The muonic molecule ppμ with rounded masses: bounding the mean inverse distance between particles 1 and 2 from both sides by a moment bootstrap

Particles 1, 2 and 3 move with masses 9, 9 and 1 and charges 1, 1 and −1, and their centre of mass is at rest. The distances of 1 and 2 from 3 are a and b, and from each other u. Throughout, ∇² stands for Σ∇ᵢ²/mᵢ and ∇f·∇g for Σ∇ᵢf·∇ᵢg/mᵢ, summed over the moving particles. E is the ground-state energy. In units with ħ = 1, in which the Coulomb energy of unit charges at unit distance is 1,
  H = −∇²/2 + V, with V = −1/a − 1/b + 1/u.
Take it as known from a trial state that E ≤ −0.49524. The trial state's other means are not bounds, however. The task is to bound the mean inverse distance between particles 1 and 2 in the exact state, without a basis set.

The configurations are |a − b| ≤ u ≤ a + b. The cosines of the triangle's angles at 1, 2 and 3 are c₁ = (a² + u² − b²)/(2au), c₂ = (b² + u² − a²)/(2bu) and c = (a² + b² − u²)/(2ab). The lowest state is unique and has no nodes, so it is a function of a, b and u that is symmetric in a and b. With Δ = ∇²,
  |∇a|² = 10/9, |∇b|² = 10/9, |∇u|² = 2/9, ∇a·∇b = c, ∇a·∇u = c₁/9, ∇b·∇u = c₂/9, Δa = 20/(9a), Δb = 20/(9b), Δu = 4/(9u).
The quantity to bound is the mean of O = 1/u. In the trial state, which comes from a large variational calculation, this mean is about 0.35 (computed).

Let ψ be the lowest state, ⟨X⟩ the mean of X with weight |ψ|², and g = ∇ ln ψ. For any function f, ⟨f(H − E)⟩ = 0, which after integrating by parts reads
  ⟨f|g|²/2 + f(V − E) − Δf/4⟩ = 0.
For any vector field Y, integrating by parts gives
  ⟨Y·g + div Y/2⟩ = 0,
where div(h∇v) = ∇h·∇v + hΔv. Here Y and ∇f must stay bounded near the charges, have no jumps, and grow at most like a power, so that no boundary term is left. The bootstrap keeps a few of these identities, forgets that they come from a wave function, and allows any probability distribution of the configuration and of g that satisfies them. The bound is the most extreme mean of any allowed distribution. An identity that this distribution already satisfies can't improve it alone. One that it violates may not either, if other distributions tie with it. To prove a bound, add the identities with multipliers, so that f and Y become sums, and κ multiplies the virial theorem, ⟨|g|²/2 − V′/2⟩ = 0, where V′ is the derivative of V with respect to a dilation, which multiplies each term by its degree in length. Completing the square in g gives
  ⟨f(V − E) − κV′/2 − Δf/4 + div Y/2 − |Y|²/(2(f + κ))⟩ ≤ 0, provided that f ≥ 0 and f + κ ≥ 0.
As f ≥ 0, this stays true with E raised to −0.49524. Call the function in these brackets U. Then if O + U ≥ C everywhere, ⟨O⟩ ≥ C, and if O − U ≤ C everywhere, ⟨O⟩ ≤ C. “Proved” means that this was verified rigorously for all configurations by Bernstein subdivision. Proved bounds are rounded outwards. Limits are for ε → 0⁺, and a vanishing probability can still add to a mean that is large there. The distributions are rounded, so they meet even the kept identities only to within about 3% of their terms.

Each round scans a list of 25 simple identities for single additions, taking each f with its matching Y. It also looks for groups, by adding all the identities up to some degree and, if they gain, dropping the least useful in turn. It sets aside additions that gain too little, are numerically doubtful, or would bring more than 8 new identities or 18 in all. Of the rest it keeps the one with the largest estimate of ln(old gap/new gap)/(n + 1), even if another has a better bound. Here n is the number of identities added, and the gap is to the trial state's mean of O. Any other additions shown are picked afterwards, and only if their bounds are worse and don't nearly tie. The tests on the distributions also come afterwards, and play no part in the choice.

First the lower bound. Start with (1) and (2):
  (1) f = 1: ⟨|g|²⟩/2 − ⟨1/a⟩ − ⟨1/b⟩ + ⟨1/u⟩ − E = 0.
  (2) Y = ∇a + ∇b: ⟨∇a·g⟩ + ⟨∇b·g⟩ + 10⟨1/a⟩/9 + 10⟨1/b⟩/9 = 0.
These alone give nothing beyond the range of O itself (computed).

Round 1. Some of the candidate identities:
  (3) f = a² + b²: ⟨(a² + b²)|g|²⟩/2 − 10/3 − ⟨a²/b⟩ + ⟨a²/u⟩ − ⟨a⟩ − ⟨b²/a⟩ + ⟨b²/u⟩ − ⟨b⟩ − E⟨a² + b²⟩ = 0.
  (4) Y = a²∇b + b²∇a: ⟨b²∇a·g⟩ + ⟨a²∇b·g⟩ + 10⟨a²/b⟩/9 + 10⟨b²/a⟩/9 + ⟨ac⟩ + ⟨bc⟩ = 0.
  (5) f = a + b: ⟨(a + b)|g|²⟩/2 − 5⟨1/a⟩/9 − 5⟨1/b⟩/9 − 2 − ⟨a/b⟩ + ⟨a/u⟩ − ⟨b/a⟩ + ⟨b/u⟩ − E⟨a + b⟩ = 0.
  (6) Y = a∇b + b∇a: ⟨b∇a·g⟩ + ⟨a∇b·g⟩ + 10⟨a/b⟩/9 + 10⟨b/a⟩/9 + ⟨c⟩ = 0.
  (7) Y = a∇a + b∇b: ⟨a∇a·g⟩ + ⟨b∇b·g⟩ + 10/3 = 0.
  (8) Y = a²∇a + b²∇b: ⟨a²∇a·g⟩ + ⟨b²∇b·g⟩ + 20⟨a⟩/9 + 20⟨b⟩/9 = 0.
  (9) Y = ∇u: ⟨∇u·g⟩ + 2⟨1/u⟩/9 = 0.
  (10) f = u: ⟨u|g|²⟩/2 − ⟨1/u⟩/9 + 1 − ⟨u/a⟩ − ⟨u/b⟩ − E⟨u⟩ = 0.
  (11) Y = u∇a + u∇b: ⟨u∇a·g⟩ + ⟨u∇b·g⟩ + ⟨c₁ + c₂⟩/18 + 10⟨u/a⟩/9 + 10⟨u/b⟩/9 = 0.
Adding identities to those kept so far would give (computed):
  (5), (6) and (7): ⟨O⟩ ≥ 0.07
  (3), (4) and (8): ⟨O⟩ ≥ 0.15
  (9): no gain (meaning under about 1% of what is left to gain)
  (10) and (11): no gain
Keep (3), (4) and (8). Leaving one of them out would give, for example (computed):
  (3) and (4) alone: ⟨O⟩ ≥ 0.12
With f = 0.16 + 0.0222a² + 0.0222b² and Y = (0.16 + 0.001a² + 0.02b²)∇a + (0.16 + 0.02a² + 0.001b²)∇b, ⟨O⟩ ≥ 0.14 is proved.
The allowed distribution with the smallest ⟨O⟩ is about this one (computed), which no wave function has:
  probability 0.84 at a = 6.81, b = 1.18, u = 7.09 (99° apart as seen from 3), with g = −0.19∇a − 0.892∇b
  probability 0.16 at a = 6.43, b = 0.63, u = 5.8 (in line on the same side of 3), with g = −0.19∇a − 0.909∇b
  probability 6.5ε⁴ at a = 1/ε² + 1/ε, b = 1/ε, u = 1/ε² (both far away, in line on the same side of 3), with g = −0.045∇a − 0.901∇b
  probability 3.5ε³ at a = 1/ε + ε, b = ε, u = 1/ε (particle 2 at 3, particle 1 far away, in line on the same side of 3), with g = −0.045∇a − 0.901∇b

Round 2. Some of the candidate identities, tested on this distribution with E = −0.49524:
  (9) as above.
    Here the left side is −0.0310 + 0.0325 ≈ 0.0015.
  (10) as above.
    Here the left side is 3.20 − 0.02 + 1.00 − 1.02 − 6.52 + 3.41 ≈ 0.05.
  (11) as above.
    Here the left side is −1.47 − 6.84 + 0.06 + 1.13 + 7.24 ≈ 0.12.
  (12) Y = u∇u: ⟨u∇u·g⟩ + 1/3 = 0.
    Here the left side is −0.236 + 0.333 ≈ 0.097.
  (5) as above.
    Here the left side is 3.66 − 0.08 − 0.54 − 2.00 − 6.48 + 0.98 − 0.16 + 0.16 + 3.88 ≈ −0.58.
  (6) as above.
    Here the left side is −0.18 − 6.74 + 7.20 + 0.18 + 0.03 ≈ 0.49.
  (13) The virial theorem, from ⟨[H, G]⟩ = 0 for the generator G of dilations: ⟨|g|²⟩/2 − ⟨1/a⟩/2 − ⟨1/b⟩/2 + ⟨1/u⟩/2 = 0.
    Here the left side is 0.470 − 0.074 − 0.483 + 0.073 ≈ −0.014.
Adding identities to those kept so far would give (computed):
  (9): no gain
  (5), (6), (9), (10), (11) and (12): ⟨O⟩ ≥ 0.223
  (13): no gain
  (11): no gain
Keep (5), (6), (9), (10), (11) and (12). Leaving one of them out would give, for example (computed):
  (5), (9), (10), (11) and (12) alone: ⟨O⟩ ≥ 0.212
  (6), (9), (10), (11) and (12) alone: ⟨O⟩ ≥ 0.211
With f = 0.21 − 0.08a − 0.08b + 0.27u + 0.0899a² + 0.0899b² and Y = (0.154 + 0.08b + 0.09u + 0.004a² + 0.081b²)∇a + (0.154 + 0.08a + 0.09u + 0.081a² + 0.004b²)∇b + (0.5u − 2.1)∇u, ⟨O⟩ ≥ 0.219 is proved.

Round 3. Some of the candidate identities:
  (14) Y = a²∇u + b²∇u: ⟨(a² + b²)∇u·g⟩ + 2⟨a²/u⟩/9 + 2⟨b²/u⟩/9 + ⟨ac₁⟩/9 + ⟨bc₂⟩/9 = 0.
  (15) Y = ab∇a + ab∇b: ⟨ab∇a·g⟩ + ⟨ab∇b·g⟩ + ⟨a(10 + 3c)⟩/6 + ⟨b(10 + 3c)⟩/6 = 0.
  (16) f = ab: ⟨ab|g|²⟩/2 − 5⟨a/b⟩/9 − 5⟨b/a⟩/9 − ⟨a⟩ + ⟨ab/u⟩ − ⟨b⟩ − ⟨c⟩/2 − E⟨ab⟩ = 0.
  (17) Y = a∇u + b∇u: ⟨(a + b)∇u·g⟩ + ⟨c₁ + c₂⟩/18 + 2⟨a/u⟩/9 + 2⟨b/u⟩/9 = 0.
  (18) f = u²: ⟨u²|g|²⟩/2 − 1/3 − ⟨u²/a⟩ − ⟨u²/b⟩ + ⟨u⟩ − E⟨u²⟩ = 0.
  (19) Y = u²∇a + u²∇b: ⟨u²∇a·g⟩ + ⟨u²∇b·g⟩ + 10⟨u²/a⟩/9 + 10⟨u²/b⟩/9 + ⟨u(c₁ + c₂)⟩/9 = 0.
Adding identities to those kept so far would give (computed):
  (14): ⟨O⟩ ≥ 0.225
  (13): ⟨O⟩ ≥ 0.225
  (15) and (16): ⟨O⟩ ≥ 0.248
  (17): ⟨O⟩ ≥ 0.226
  (18) and (19): ⟨O⟩ ≥ 0.227
Keep (15) and (16). Leaving one of them out would give, for example (computed):
  (15) alone: no gain
  (16) alone: no gain
With f = 0.41 + 0.08a + 0.08b + 0.38u + 0.0942a² − 0.08ab + 0.0942b² and Y = (0.43 + 0.27b + 0.1u + 0.0043a² − 0.05ab + 0.085b²)∇a + (0.43 + 0.27a + 0.1u + 0.085a² − 0.05ab + 0.0043b²)∇b + (0.7u − 2.7)∇u, ⟨O⟩ ≥ 0.24 is proved.

Round 4. Some of the candidate identities:
  (20) f = au + bu: ⟨(au + bu)|g|²⟩/2 − ⟨c₁ + c₂⟩/18 − ⟨a/u⟩/9 − 5⟨u/a⟩/9 − ⟨b/u⟩/9 − 5⟨u/b⟩/9 + ⟨a⟩ − ⟨au/b⟩ − ⟨bu/a⟩ + ⟨b⟩ − 2⟨u⟩ − E⟨au + bu⟩ = 0.
  (21) Y = au∇a + bu∇b: ⟨au∇a·g⟩ + ⟨bu∇b·g⟩ + 10⟨u⟩/3 + ⟨ac₁⟩/18 + ⟨bc₂⟩/18 = 0.
  (22) Y = au∇b + bu∇a: ⟨bu∇a·g⟩ + ⟨au∇b·g⟩ + 10⟨au/b⟩/9 + 10⟨bu/a⟩/9 + ⟨ac₂⟩/18 + ⟨bc₁⟩/18 + ⟨uc⟩ = 0.
Adding identities to those kept so far would give (computed):
  (7): no gain
  (13): no gain
  (20), (21) and (22): ⟨O⟩ ≥ 0.279
Keep (20), (21) and (22). Leaving one of them out would give, for example (computed):
  (20) and (21) alone: ⟨O⟩ ≥ 0.261
  (20) and (22) alone: ⟨O⟩ ≥ 0.265
With f = 0.529 + 0.12a + 0.12b + 0.54u + 0.116a² − 0.22ab + 0.05au + 0.116b² + 0.05bu and Y = (0.593 + 0.3b + 0.19u + 0.026a² − 0.12ab − 0.02au + 0.091b² + 0.06bu)∇a + (0.593 + 0.3a + 0.19u + 0.091a² − 0.12ab + 0.06au + 0.026b² − 0.02bu)∇b + (1.1u − 3.6)∇u, ⟨O⟩ ≥ 0.275 is proved.

Now the upper bound. Start with (1) and (2).
With f = 1 and Y = 0.9∇a + 0.9∇b, ⟨O⟩ ≤ 1.22 is proved.
The allowed distribution with the largest ⟨O⟩ is about this one (computed), which no wave function has:
  probability 1 at a = 4, b = 2, u = 2 (in line on the same side of 3), with g = −0.9∇a − 0.9∇b
  probability 2.7ε at a = 2 + ε, b = ε, u = 2 (particle 2 at 3, in line on the same side of 3), with g = −0.9∇a − 0.9∇b
  probability 0.71ε at a = 2 + ε, b = 2, u = ε (particles 1 and 2 together), with g = −0.9∇a − 0.9∇b

Round 1. Some of the candidate identities, tested on this distribution with E = −0.49524:
  (13) as above.
    Here the left side is 1.71 − 0.13 − 1.60 + 0.61 ≈ 0.59.
  (9) as above.
    Here the left side is 0 + 0.269 ≈ 0.269.
  (20) as above.
    Here the left side is 20.5 + 0 − 0.4 − 0.3 − 0.3 − 3.6 + 4.0 − 14.8 − 1.0 + 2.0 − 4.0 + 5.9 ≈ 8.0.
  (22) as above.
    Here the left side is −7.6 − 15.2 + 16.4 + 1.1 − 0.2 + 0.1 + 2.0 ≈ −3.4.
  (21) as above.
    Here the left side is −15.2 − 7.6 + 6.7 + 0.2 − 0.1 ≈ −16.0.
  (10) as above.
    Here the left side is 3.42 − 0.13 + 1.00 − 0.50 − 6.40 + 0.99 ≈ −1.62.
  (11) as above.
    Here the left side is −3.80 − 3.80 + 0 + 0.56 + 7.11 ≈ 0.07.
Adding identities to those kept so far would give (computed):
  (13): ⟨O⟩ ≤ 0.85
  (9): ⟨O⟩ ≤ 1.09
  (20), (21) and (22): no gain
  (10) and (11): no gain
Keep (13). With f = 0, Y = 0.9∇a + 0.9∇b and κ = 2, ⟨O⟩ ≤ 0.86 is proved.

Round 2. Adding identities to those kept so far would give (computed):
  (18) and (19): no gain
  (10) and (11): no gain
  (9): ⟨O⟩ ≤ 0.74
Keep (9). With f = 0.03, Y = 0.71∇a + 0.71∇b + ∇u and κ = 1.5, ⟨O⟩ ≤ 0.76 is proved.

Round 3. Adding identities to those kept so far would give (computed):
  (18) and (19): no gain
  (5), (6) and (7): ⟨O⟩ ≤ 0.70
  (5), (6), (7), (10), (11) and (12): ⟨O⟩ ≤ 0.59
Keep (5), (6), (7), (10), (11) and (12). Leaving one of them out would give, for example (computed):
  (5), (7), (10), (11) and (12) alone: ⟨O⟩ ≤ 0.74
  (5), (6), (10), (11) and (12) alone: ⟨O⟩ ≤ 0.68
With f = 0.43 + 0.533u, Y = (0.87 − 0.23a + 0.23b + 0.25u)∇a + (0.87 + 0.23a − 0.23b + 0.25u)∇b + (0.6 + 0.26u)∇u and κ = 1, ⟨O⟩ ≤ 0.6 is proved.

Round 4. Adding identities to those kept so far would give (computed):
  (17): no gain
  (3), (4) and (8): ⟨O⟩ ≤ 0.486
  (18) and (19): no gain
Keep (3), (4) and (8). Leaving one of them out would give, for example (computed):
  (3) and (4) alone: ⟨O⟩ ≤ 0.489
With f = 0.3174 + 0.14a + 0.14b + 0.206u + 0.1108a² + 0.1108b², Y = (1.221 + 0.07a + 0.35b − 0.04u + 0.005a² + 0.1b²)∇a + (1.221 + 0.35a + 0.07b − 0.04u + 0.1a² + 0.005b²)∇b + (0.8u − 1.1)∇u and κ = 1.9, ⟨O⟩ ≤ 0.492 is proved.

Together, 0.275 ≤ ⟨O⟩ ≤ 0.492.